Three spinless fermions on a ring with a barrier

Three spinless fermions (ħ = m = 1) move in the continuum on a ring of circumference 8, with −4 ≤ x ≤ 4, in the potential v(x) = χ[−0.25, 0.25], where χ is 1 on its interval and 0 elsewhere. They have the softened dipolar repulsion w(r) = 1/(r² + 1)^(3/2) along the chord r = (8/π)|sin(πΔx/8)|. E is the lowest level without flux. What does a flux Φ of half a quantum do?

Bounds, including those on w and one-particle levels, are rounded outwards (lower ones down, upper ones up). Tabulated gaps come from the printed numbers.

The lowest one-particle levels are:
Φ | orbital | free wavenumber | energy to first order in v | certified at least
0 | 1 | 0 | 0 + 0.063 | 0.037
0 | 2, 3 | ±(1/4)π | 0.308 + 0.063 ± 0.061 | 0.309, 0.420
0 | 4, 5 | ±(1/2)π | 1.234 + 0.063 ± 0.056 | 1.239, 1.355
½ | 1, 2 | ±(1/8)π | 0.077 + 0.063 ± 0.062 | 0.077, 0.168
½ | 3, 4 | ±(3/8)π | 0.694 + 0.063 ± 0.059 | 0.697, 0.813
Dropping w gives E ≥ 0.037 + 0.309 + 0.420 = 0.766, and w ≥ w(8/π) ≥ 0.048 for each of three pairs raises that to 0.910.

A preliminary trial state gives E ≤ 1.12. Bazley's inequality w ≥ P[P(w + c)⁻¹P]⁻¹P − c holds for any projection P and shift c > 0. If P keeps the orbital products with energy under the cutoff 1.12 + 3c, all others stay at or above 1.12, and a finite matrix gives the bound. Projected singly, the pairs in the orbitals (1,2,3), even or odd under exchange, would trade means for harmonic means:
pair | number | ⟨w⟩ | 1/⟨1/(w + 0.15)⟩ − 0.15
(1,2) odd | 1 | 0.267 − 0.174 ≈ 0.093 | 0.078
(1,3) odd | 1 | 0.249 − 0.147 ≈ 0.102 | 0.083
(2,3) odd | 1 | 0.225 − 0.062 ≈ 0.163 | 0.126
First order is about 0.766 + 0.093 + 0.102 + 0.163 ≈ 1.124. The cutoff 1.57 keeps one state and gives 1.056. The best trial state's main configurations in the first eight orbitals have these uncertified weights.
orbitals | energy | in that matrix's lowest state | in the best trial state
(1,2,3) | 0.037 + 0.309 + 0.420 = 0.766 | 1.0000 | 0.9958
(1,4,5) | 0.037 + 1.239 + 1.355 = 2.631 | left out | 0.0030
(1,3,4) | 0.037 + 0.420 + 1.239 = 1.696 | left out | 0.0005
all others | – | under 0.0005 | 0.0007

Rayleigh–Ritz gives upper bounds, and gaps are relative to w's effect, 0.350.
c | cutoff | states | lower | upper | gap | time
0.15 | 1.57 | 1 | 1.056 | 1.126 | 20% | 30 ms
0.2 | 1.72 | 4 | 1.064 | 1.126 | 18% | 20 ms
0.7 | 3.22 | 11 | 1.1092 | 1.1188 | 2.7% | 20 ms
1.5 | 5.62 | 34 | 1.1141 | 1.1175 | 0.97% | 30 ms
3 | 10.12 | 94 | 1.11624 | 1.11647 | 0.066% | 30 ms
7 | 22.12 | 345 | 1.116389 | 1.116420 | 0.0089% | 70 ms
15 | 46.12 | 1105 | 1.116398 | 1.116416 | 0.0051% | 0.63 s
So 1.116398 ≤ E ≤ 1.116416. Even without w, the enclosures of the orbital energies would leave a gap of 1.7×10⁻⁵. The trial state has ⟨Σw⟩ ≈ 0.339 and largest natural occupations 1.000, 0.997, 0.997, 0.003.

The same method encloses the other state.
state | bound without w | main orbitals and weight | lower | upper | minus E
lowest level at Φ = ½ | 0.942 | (1,2,3), over 99% | 1.286728 | 1.286739 | [0.170312, 0.170341]
The flux raises the ground state by between 0.170312 and 0.170341.

Other repulsions give:
w | ground state at Φ = 0 | at Φ = ½ | shift
0.1/(r² + 1)^(3/2) | [0.80439, 0.80441] | [0.97843, 0.97845] | [0.17402, 0.17406]
0.25/(r² + 1)^(3/2) | [0.85741, 0.85743] | [1.03080, 1.03082] | [0.17337, 0.17341]
0.5/(r² + 1)^(3/2) | [0.94482, 0.94485] | [1.11717, 1.11719] | [0.17232, 0.17237]
1.5/(r² + 1)^(3/2) | [1.28407, 1.28410] | [1.45251, 1.45253] | [0.16841, 0.16846]